A particle in a wavy disc with the harmonics 2, 3 and 5

A hard wall follows (1.25ρ cos t, ρ sin t), with ρ = 1 + 0.1 cos 2t + 0.1 cos 3t − 0.05 cos 5t. Bound the lowest eigenvalue λ of the continuum −∇² inside.

Bounds, including those on the sums u and v, are rounded outwards (lower ones down, upper ones up). Percentages come from the printed bounds.

The area is 1.2640625π, so Faber–Krahn gives λ ≥ 4.575. In polar coordinates, these two sums solve −∇²ψ = k²ψ exactly, for k = 2.21 and 2.35:

u = J₀(2.21r) − 0.1 J₁(2.21r) cos θ + 0.6 J₂(2.21r) cos 2θ + 0.74 J₃(2.21r) cos 3θ − 0.02 J₄(2.21r) cos 4θ − 3.5 J₅(2.21r) cos 5θ
v = J₀(2.35r) − 0.24 J₁(2.35r) cos θ + 0.63 J₂(2.35r) cos 2θ + 0.67 J₃(2.35r) cos 3θ − 0.06 J₄(2.35r) cos 4θ − 2.6 J₅(2.35r) cos 5θ

Along the part of the wall that symmetry doesn't repeat, with each term rounded to three decimals and left out if that gives zero:

t | r, θ | u on the wall | v on the wall
0° | 1.438, 0.0° | −0.314 − 0.027 + 0.291 + 0.251 − 0.003 − 0.191 = 0.007 | −0.360 − 0.045 + 0.297 + 0.248 − 0.011 − 0.182 = −0.053
15° | 1.413, 12.1° | −0.299 − 0.029 + 0.266 + 0.197 − 0.002 − 0.088 = 0.045 | −0.349 − 0.050 + 0.274 + 0.195 − 0.007 − 0.084 = −0.021
30° | 1.304, 24.8° | −0.217 − 0.035 + 0.188 + 0.057 + 0.071 = 0.064 | −0.281 − 0.069 + 0.199 + 0.058 + 0.001 + 0.068 = −0.024
45° | 1.092, 38.7° | −0.004 − 0.040 + 0.057 − 0.065 + 0.001 + 0.057 = 0.006 | −0.081 − 0.090 + 0.063 − 0.067 + 0.004 + 0.055 = −0.116
60° | 0.881, 54.2° | 0.254 − 0.034 − 0.064 − 0.085 = 0.071 | 0.183 − 0.080 − 0.073 − 0.090 + 0.002 = −0.058
75° | 0.809, 71.5° | 0.347 − 0.018 − 0.145 − 0.059 − 0.015 = 0.110 | 0.281 − 0.044 − 0.166 − 0.063 − 0.014 = −0.006
90° | 0.900, 90.0° | 0.230 − 0.210 − 0.001 = 0.019 | 0.158 − 0.238 − 0.002 = −0.082
105° | 1.052, 108.5° | 0.043 + 0.017 − 0.200 + 0.112 + 0.049 = 0.021 | −0.034 + 0.038 − 0.222 + 0.117 − 0.001 + 0.048 = −0.054
120° | 1.148, 125.8° | −0.067 + 0.029 − 0.085 + 0.158 + 0.001 + 0.001 = 0.037 | −0.142 + 0.062 − 0.093 + 0.162 + 0.005 + 0.001 = −0.005
135° | 1.172, 141.3° | −0.092 + 0.037 + 0.060 + 0.076 + 0.001 − 0.078 = 0.004 | −0.166 + 0.080 + 0.066 + 0.078 + 0.005 − 0.076 = −0.013
150° | 1.200, 155.2° | −0.121 + 0.041 + 0.181 − 0.049 − 0.050 = 0.002 | −0.194 + 0.088 + 0.196 − 0.050 + 0.001 − 0.048 = −0.007
165° | 1.270, 167.9° | −0.188 + 0.040 + 0.262 − 0.163 − 0.001 + 0.056 = 0.006 | −0.255 + 0.081 + 0.279 − 0.166 − 0.005 + 0.054 = −0.012
180° | 1.313, 180.0° | −0.225 + 0.038 + 0.290 − 0.215 − 0.002 + 0.131 = 0.017 | −0.287 + 0.074 + 0.306 − 0.217 − 0.009 + 0.126 = −0.007

A fine grid with a bound on the second derivative proves u ≥ 0.0013 and v ≤ −0.0037 on the whole wall. As v(0) = 1, a nodal domain of v lies inside, so λ ≤ 2.35² = 5.5225. If u were negative somewhere inside, that nodal domain would have the level 2.21², and so by Faber–Krahn an area of at least 1.184π. For r ≤ 0.3, |Jₘ(x)| ≤ (x/2)ᵐ/m! gives u ≥ J₀(0.663) − 0.071 > 0. The remaining area 1.1740625π is too small. So u is positive, and by Barta λ ≥ 2.21² = 4.8841. Linear programs for the coefficients, which must leave a margin for the gaps in the grid, give:

highest order | lower | upper | gap/upper | time
0 | 2.79 | 8.86 | 69% | 0.2 s
1 | 3.05 | 7.15 | 57% | 0.4 s
2 | 4.00 | 6.34 | 37% | 0.4 s
4 | 4.49 | 5.94 | 24% | 0.4 s
7 | 4.95 | 5.44 | 9.0% | 0.5 s
11 | 5.08 | 5.30 | 4.2% | 0.8 s
17 | 5.140 | 5.238 | 1.9% | 1.3 s

The best lower bound, 5.140, beats Faber–Krahn by 12%.